Weighted cluster bounds for the extended Hubbard model on the square lattice of plaquettes at n = 1

Spin-½ electrons move on an infinite two-dimensional lattice with sites A, B, C and D in each cell. Each cell's bonds, with the far end's cell offset in brackets, are of two types:
  α (in plaquettes): A–B, A–C, B–D, C–D, with t = 1, V = 1.5
  β (between plaquettes): B–A(1,0), D–C(1,0), C–A(0,1), D–B(0,1), with t = 0.7, V = 1.05
Each site has four bonds.

  H = Σ_bonds [−t T_ij + V q_i q_j] + Σ_sites (U/2) q_i²,

with T_ij = Σ_σ (c†_iσ c_jσ + h.c.) and q_i = n_i − 1. Here U = 4. There is n = 1 electron per site, and e is the ground-state energy per site. How well do clusters of 2 to 8 sites bound e from below?

Bounds are rounded outwards (lower ones down, upper ones up), and levels are rounded down unless marked “about”. Unless stated otherwise, gaps and percentages come from the printed numbers.

Single bonds. Sharing each site's terms equally among its bonds writes H as a sum of two-site operators h.
  α, 4 per cell: h = −T_12 + 1.5 q_1 q_2 + 0.5(q_1² + q_2²). Its covalent and even ionic singlets form [[0, −2], [−2, −0.5]]. With N = 0 to 4 electrons the lowest levels are 2.5, −0.5, −0.25 − 0.25√65 ≥ −2.2656, −0.5 and 2.5.
  β, 4 per cell: h = −0.7 T_12 + 1.05 q_1 q_2 + 0.5(q_1² + q_2²). Its covalent and even ionic singlets form [[0, −1.4], [−1.4, −0.05]]. The levels are 2.05, −0.2, −1.4253, −0.2 and 2.05.
The minima add, so e ≥ [4 × (−2.2656) + 4 × (−1.4253)]/4 = −3.6909.

Upper bounds come from trial states. Uncorrelated sites, filled at random so as to minimize just the on-site terms, have energy 0. A Hartree–Fock state (densities that differ by up to 1.65 on equivalent sites) gives e ≤ −1.0782. Separate strips holding 7/8 of the bonds, in matrix-product states of bond dimension 50, give e ≤ −1.0177. A gap is the distance from a lower bound to −1.0782, relative to the energy 1.0782 gained over the uncorrelated sites.

Anderson's clusters. Averaging a ground state over the lattice's symmetries keeps its energy and gives equivalent terms equal means. All sites are equivalent. So if a cluster operator h has the same total coefficient, for each type of term, as one cell of H, then 4e = ⟨h⟩, which is at least the lowest level λ of h over all sectors of particle number and Sᶻ. Particle–hole symmetry makes a chemical potential unnecessary. A cluster's means refer to the lowest state of h, or to a mixture if there are several. The table gives the lower bound on e when each total is shared equally, and when the shares are optimized. Sites are named by position, so B10 is site B of cell (1,0).
row | sites | shape | bonds | largest sector | equal weights | optimized | gap | seconds
(a) | B00 D00 A10 | path | 1α 1β | 9 | −2.3731 | −2.2318 | 107% | <0.1
(b) | B00 D00 A10 C10 | 4-ring | 2α 2β | 36 | −1.8778 | −1.8778 | 74% | <0.1
(c) | A00 B00 D00 A10 | star | 2α 1β | 36 | −1.8398 | −1.6686 | 55% | <0.1
(d) | A00 B00 C00 D00 A01 | 4-ring, one dangling site | 4α 1β | 100 | −2.0906 | −1.6381 | 52% | 0.1
(e) | B00 C00 D00 B01 C10 | star | 2α 2β | 100 | −1.5628 | −1.3811 | 28% | <0.1
(f) | A00 B00 C00 D00 A01 B01 | two 4-rings | 5α 2β | 400 | −1.7477 | −1.4280 | 32% | 0.3
(g) | A00 B00 C00 D00 B01 C10 | 4-ring, two dangling sites | 4α 2β | 400 | −1.5205 | −1.2970 | 20% | 0.2
(h) | A00 B00 C00 D00 A01 B01 C01 | two 4-rings, one dangling site | 6α 2β | 1225 | −1.7671 | −1.3846 | 28% | 1
(i) | A00 B00 C00 D00 A01 B01 C10 | two 4-rings, one dangling site | 5α 3β | 1225 | −1.4780 | −1.2658 | 17% | 2
(j) | A00 B00 C00 D00 A01 B01 C01 D01 | three 4-rings | 8α 2β | 4900 | −1.8527 | −1.3543 | 26% | 4
(k) | B01 D01 C10 A11 B11 C11 D11 A12 | two 4-rings, two dangling sites | 5α 4β | 4900 | −1.5117 | −1.2506 | 16% | 10
With equal weights (d), (f), (h), (j) and (k) each lose to some smaller cluster. Optimized, (e) with 5 sites beats every equal-weight row. At equal size, optimized (c) beats (b), (e) beats (d), (g) beats (f) and (k) beats (j) despite having fewer bonds.

Number the sites as listed, from 1. Row (a) has bonds α 12, β 13. Its optimized weights round to
  h = −4 T_12 − 2.8 T_13 + 4.6 q_1² + 2.39 q_2² + 1.01 q_3² + 6 q_1 q_2 + 4.2 q_1 q_3.
With 0, 1, 2, … electrons the lowest levels are about 18.20, 0.94, −8.926, −8.928, −8.926, 0.94, 18.20. The proved minimum gives e ≥ −8.9278/4 ≥ −2.2320. A separate certificate, not shown, has less rounded coefficients, and its own minimum over all particle numbers gives −2.2318.

Row (d) has bonds α 12 13 24 34, β 35. Its optimized weights round to
  h = −0.32(T_12 + T_24)/2 − 3.68(T_13 + T_34)/2 − 2.8 T_35 + 1.93(q_1² + q_4²)/2 − 0.08 q_2² + 3.95 q_3² + 2.2 q_5² − 0.08(q_1 q_2 + q_2 q_4)/2 + 6.08(q_1 q_3 + q_3 q_4)/2 + 4.2 q_3 q_5.
The levels are about 18.20, 2.54, −6.549, −6.49, −6.552, −6.553, −6.552, −6.49, −6.549, 2.54, 18.20. The proved minimum gives e ≥ −6.5528/4 = −1.6382. A separate certificate with less rounded coefficients gives −1.6381.

Row (e) has bonds α 13 23, β 34 35. Its optimized weights round to
  h = −4(T_13 + T_23)/2 − 2.8(T_34 + T_35)/2 + 3.14(q_1² + q_2²)/2 + 3.62 q_3² + 1.24(q_4² + q_5²)/2 + 6(q_1 q_3 + q_2 q_3)/2 + 4.2(q_3 q_4 + q_3 q_5)/2.
The levels are about 18.20, 3.29, −5.525, −5.27, −5.23, −5.523, −5.23, −5.27, −5.525, 3.29, 18.20. The proved minimum gives e ≥ −5.5248/4 = −1.3812. A separate certificate with less rounded coefficients gives −1.3811.

Row (g) has bonds α 12 13 24 34, β 45 46. In its certificate, h is the sum over rows of the coefficient times the average of the operators.
operators | equal share | mean at equal shares (uncertified) | optimized coefficient, rounded
T_ij on α bonds, total −4:
  T_12, T_13 | 1/2 | 1.26 | −0.8
  T_24, T_34 | 1/2 | 0.45 | −3.2
q_i², total 8:
  q_1² | 1/6 | 0.42 | −0.19
  q_2², q_3² | 1/3 | 0.26 | 2.26
  q_4² | 1/6 | 0.50 | 3.51
  q_5², q_6² | 1/3 | 0.29 | 2.42
q_i q_j on α bonds, total 6:
  q_1 q_2, q_1 q_3 | 1/2 | −0.19 | 0.05
  q_2 q_4, q_3 q_4 | 1/2 | −0.06 | 5.95
The terms that leave no choice add −2.8(T_45 + T_46)/2 + 4.2(q_4 q_5 + q_4 q_6)/2.
The levels are about 18.20, 3.70, −4.72, −4.83, −5.188, −5.11, −5.188, −5.11, −5.188, −4.83, −4.72, 3.70, 18.20. The proved minimum gives e ≥ −5.1878/4 ≥ −1.2970. Equal weights let ⟨T_12⟩ exceed ⟨T_24⟩ by 0.81, and the optimum brings both to about 0.85.

Reweighting (g) gains 0.2235, or 51% of its gap at equal weights. By the unrounded bounds of separate runs, reweighting only T_ij gives 59% of that gain, only q_i q_j gives 21% and only q_i² gives 20%. Reweighting all but T_ij gives 48%, all but q_i q_j gives 79% and all but q_i² gives 61%.

The gap 0.2188 of (g) splits among the terms of H by the difference of their uncertified means:
term | coefficient per site | mean in the bound | in the best trial state | part of the gap
T_ij on α bonds | −1 | 0.8465 | 0.6387 | 0.2078
T_ij on β bonds | −0.7 | 0.8406 | 0.4112 | 0.3006
q_i² | 2 | 0.5914 | 0.8397 | 0.4966
q_i q_j on α bonds | 1.5 | −0.4068 | −0.7304 | −0.4854
q_i q_j on β bonds | 1.05 | −0.4139 | −0.7005 | −0.3009
These approximate parts add up to 0.2187.

Result: −1.2506 ≤ e ≤ −1.0782, a gap of 16%. The lower bound comes from row (k), by a separate certificate that is not shown.